40 electrons with spin and two valleys in a two-dimensional parabolic dot

N = 40 electrons with spin and two valleys have H = Σ½(pᵢ² + rᵢ²) + ΣV(rᵢⱼ) on ℝ², in oscillator units, with V = 4/r for each of 780 pair distances r. E is the ground-state energy.

Bounds are rounded outwards (lower ones down, upper ones up), and the constants in the tangent and Onsager bounds in the safe direction. Gaps come from the printed numbers.

Filling shells gives 4 × 1 + 8 × 2 + 12 × 3 + 16 × 4 = 120 for V = 0, of which 119 is internal. Keeping fractions x of the internal kinetic energy and y of the trap leaves 119√(xy).

Tangent: convexity in r² gives 1/r ≥ 3/(2 × 5.5) − r²/(2 × 5.5³). Over 780 pairs that uses 40 × 4/5.5³ ≤ 0.96169 of the trap, so E ≥ 1 + 119√0.03831 + 4680/5.5, at least 875.20.

Pairs: give them 0.9 of the kinetic energy and 0.99 of the trap, as 1.8p²/40 + 0.99r²/80 + 4/r each. Its levels are certified to be at least 1.1422 if even and 1.1438 if odd, and the Young diagram [4¹⁰] allows the most even pairs, (780 − 120)/2 = 330. So E ≥ 1 + 119√(0.1 × 0.01) + 330 × 1.1422 + 450 × 1.1438 ≥ 896.39. Giving them everything, as Hall and Post do, yields 897.51, which is better.

Onsager: centre a countercharge 40 on the centre of mass, ρ = 0, with surface density ∝ √(7.3² − ρ²). In the plane its potential is at least 30π(1 − ρ²/106.58)/7.3, and its self-energy is 480π/7.3. Spreading each electron on a sphere of radius 7.3/√120 costs at most √120/7.3. As field energy is positive, ΣV + 0.96909 × ½Σρᵢ² ≥ 4 × (309.855 − 60.025) up to rounding, so E ≥ 1 + 119√0.03091 + 999.320, at least 1021.24.

From above, take the closed-shell determinant at internal frequency Ω. By relative quanta q, with 1/r in units of √(πΩ/2):
q | pairs | ⟨1/r⟩ | product
0 | 975/8 | 1 | 121.875
1 | 925/4 | 1/2 | 115.625
2 | 1035/8 | 1/2 | 64.688
3 | 325/2 | 3/8 | 60.938
4 | 525/8 | 3/8 | 24.609
5 | 225/4 | 5/16 | 17.578
6 | 105/8 | 5/16 | 4.102
The sum is 409.415, so the energy is 1 + 59.5(Ω + 1/Ω) + 2052.502√Ω, and Ω = 0.15 gives E ≤ 1201.53.

Relative to the shift 1201.53 − 120, the gaps are 30% for the tangent, 28% for pairs and 17% for Onsager, so 1021.24 ≤ E ≤ 1201.53.

For other N:
N | free | tangent point | tangent bound | radius | Onsager | Ω | upper
20 | 44 | 4.4 | 270.69 | 5.85 | 292.12 | 0.17 | 370.89
39 | 116 | 5.45 | 838.69 | 7.25 | 976.26 | 0.15 | 1151.31
41 | 125 | 5.55 | 912.49 | 7.35 | 1067.15 | 0.15 | 1253.14
80 | 340 | 6.9 | 2803.38 | 9.15 | 3457.08 | 0.13 | 3868.34